Lower bounds from spin-reflection positivity for a C₁₂H₁₂ hydrocarbon with one square in the Pariser–Parr–Pople model

The molecule is C₁₂H₁₂, with the SMILES C=CC(=C)C1=C(C=C)C(=C)C1=C. Its 12 carbons, numbered in that order, have one π orbital each, and the 12 bonds are 1–2–3–4, 5–6–7–8, 9–10, 11–12, 3–5, 5–11, 6–9 and 9–11. The Hamiltonian is H = −Σ tᵢⱼhᵢⱼ + U Σ nᵢ↑nᵢ↓ + Σ Vᵢⱼ(nᵢ − 1)(nⱼ − 1), where hᵢⱼ = Σσ (c†ᵢσ cⱼσ + h.c.) hops along a bond. The hopping tᵢⱼ is 2.2 eV on 2–3, 3–5, 5–11, 6–7, 6–9 and 9–11, and 2.6 eV on the other bonds, with U = 11.13 eV. The geometry is idealized as flat, with bonds of 1.4 Å, regular rings, radial bonds from the rings and 120° angles in the chains; 1–2–3–5, 2–3–5–6 and 5–6–7–8 are trans. The last sum has each pair of atoms once. At r Å apart, Vᵢⱼ is the Mataga–Nishimoto form U/(1 + Ur/14.4) rounded to 0.01 eV, which at the shortest distances gives 5.35 eV at 1.40 Å, 4.40 eV at 1.98 Å and 3.87 eV at 2.425 Å.

E(M) is the lowest energy of this finite lattice model with 12 π electrons and Sᶻ = M, that is, with total spin at least M. We certify these energies and the spin gap.

Bounds are rounded outwards (lower ones down, upper ones up), unless marked ≈. Differences and percentages come from the printed numbers, and errors marked < are rounded up.

Atoms 1, 3, 6, 8, 10 and 11 form one sublattice, against six in the other, and we start from half the difference, M = 0. Exchange particles and holes for the down spins, with a sign on one sublattice. A state becomes a 924×924 matrix W, indexed by the occupations a of six up electrons and b of six down holes. H acts as L(W) = TW + WT + D∘W, where T is the spinless hopping, ∘ multiplies entries, and D(a, b) = ½Σᵢⱼ Vᵢⱼ(aᵢ − bᵢ)(aⱼ − bⱼ) with Vᵢᵢ = 11.13 eV. Moving one electron from atom 1 to 2 costs D = 11.13 − 5.35 = 5.78 eV. The matrix V has no eigenvalue below 4.43 eV, so the cross term −a·Vb is minus a Gram matrix.

Replacing a Hermitian W by |W| can't raise that term and changes no other, so some lowest state has W₀ ⪰ 0 (Lieb). If W ≻ 0 and L(W) ⪰ eW, then E(0) tr(W₀W) = tr(W₀L(W)) ≥ e tr(W₀W). This matrix form of Barta's bound needs only 924×924 factorizations for 853,776 amplitudes. The Hückel levels are ±5.795, ±4.088, ±3.185, ±2.186, ±1.825 and ±1.026 eV. W = 1 has L(W) = 2T, so the lowest six give e ≈ 2×(−18.105) = −36.210 eV. The best determinant found gives −19.05452 eV and a converged Lanczos vector −22.13214 eV. Errors below are measured from the latter, as shares of the correlation energy between the two, 3.07762 eV.

The matrix exp(−βT) is a projected spin-density-wave state, and multiplying its entries by exp(−gD), a Jastrow factor, keeps it positive (β and g are in 1/eV). With tr W² = 1 and δ = 10⁻⁷ added to the diagonal, the largest e and the Rayleigh quotient bracket E(0) (a dash is below −100):

β | g = 0 | g = 0.02 | g = 0.05 | g = 0.07 | g = 0.1
0.15 | [−26.3, −15.5] | [−26.9, −14.6] | [−28.0, −13.1] | [−28.6, −12.1] | [−29.6, −10.6]
0.3 | [−79, −19.5] | [−30.2, −19.4] | [−24.2, −18.8] | [−25.0, −18.1] | [−26.2, −16.7]
0.4 | [–, −19.8] | [−64, −20.3] | [−23.3, −20.3] | [−23.7, −19.9] | [−25.0, −18.9]
0.7 | [–, −19.1] | [–, −20.3] | [−46, −21.48] | [−28.7, −21.72] | [−24.8, −21.42]
1.5 | [–, −18.1] | [–, −19.6] | [−75, −21.14] | [−55, −21.66] | [−45, −21.75]
3 | [–, −17.9] | [–, −19.4] | [–, −21.0] | [–, −21.58] | [−97, −21.70]

The best lower bound here, at β = 0.4 and g = 0.05, errs by 38%, and the best upper bound, at β = 1.5 and g = 0.1, by 12%. The latter state's own lower bound is worse than that of W = 1. Lanczos vectors grown from W = 1 needn't be positive, so δ is tuned for their lower bounds.

steps | least eigenvalue of W | δ | E(0) ≥ | error | E(0) ≤ | error
4 | −0.03 | 0.1 | −28.62 | 211% | −17.294 | 157%
8 | −0.02 | 0.1 | −25.27 | 102% | −21.337 | 26%
12 | −0.008 | 0.1 | −28.99 | 223% | −22.100 | 1.0%
16 | −9×10⁻⁴ | 0.01 | −28.08 | 193% | −22.1308 | 0.044%
24 | −10⁻⁵ | 10⁻⁴ | −22.52 | 13% | −22.13214 | <0.0004%

After 84 Lanczos steps, W's eigenvalues begin 0.819, 0.280, 0.222, 0.207 and 0.198, and 12 of the 924 are below 10⁻⁷. With δ = 10⁻⁹ it proves −22.13216 ≤ E(0) ≤ −22.13214 eV, in 14 s. Other sectors go the same way.

M | size of W | free electrons | E(M) ≥ | E(M) ≤ | E(M) − E(M − 1)
0 | 924 | −36.210 | −22.1322 | −22.1321 | –
1 | 792 | −34.158 | −20.6494 | −20.6493 | [1.4827, 1.4829]
2 | 495 | −30.508 | −18.3119 | −18.3118 | [2.3374, 2.3376]
3 | 220 | −26.136 | −15.6981 | −15.6980 | [2.6137, 2.6139]
4 | 66 | −19.766 | −11.9126 | −11.9125 | [3.7854, 3.7856]
5 | 12 | −11.590 | −7.0099 | −7.0098 | [4.9026, 4.9028]
6 | 1 | 0.000 | 0.0000 | 0.0000 | [7.0098, 7.0099]

So the ground state is a singlet, and the lowest state of higher spin is 1.4827 to 1.4829 eV above it, against 2.052 eV for free electrons.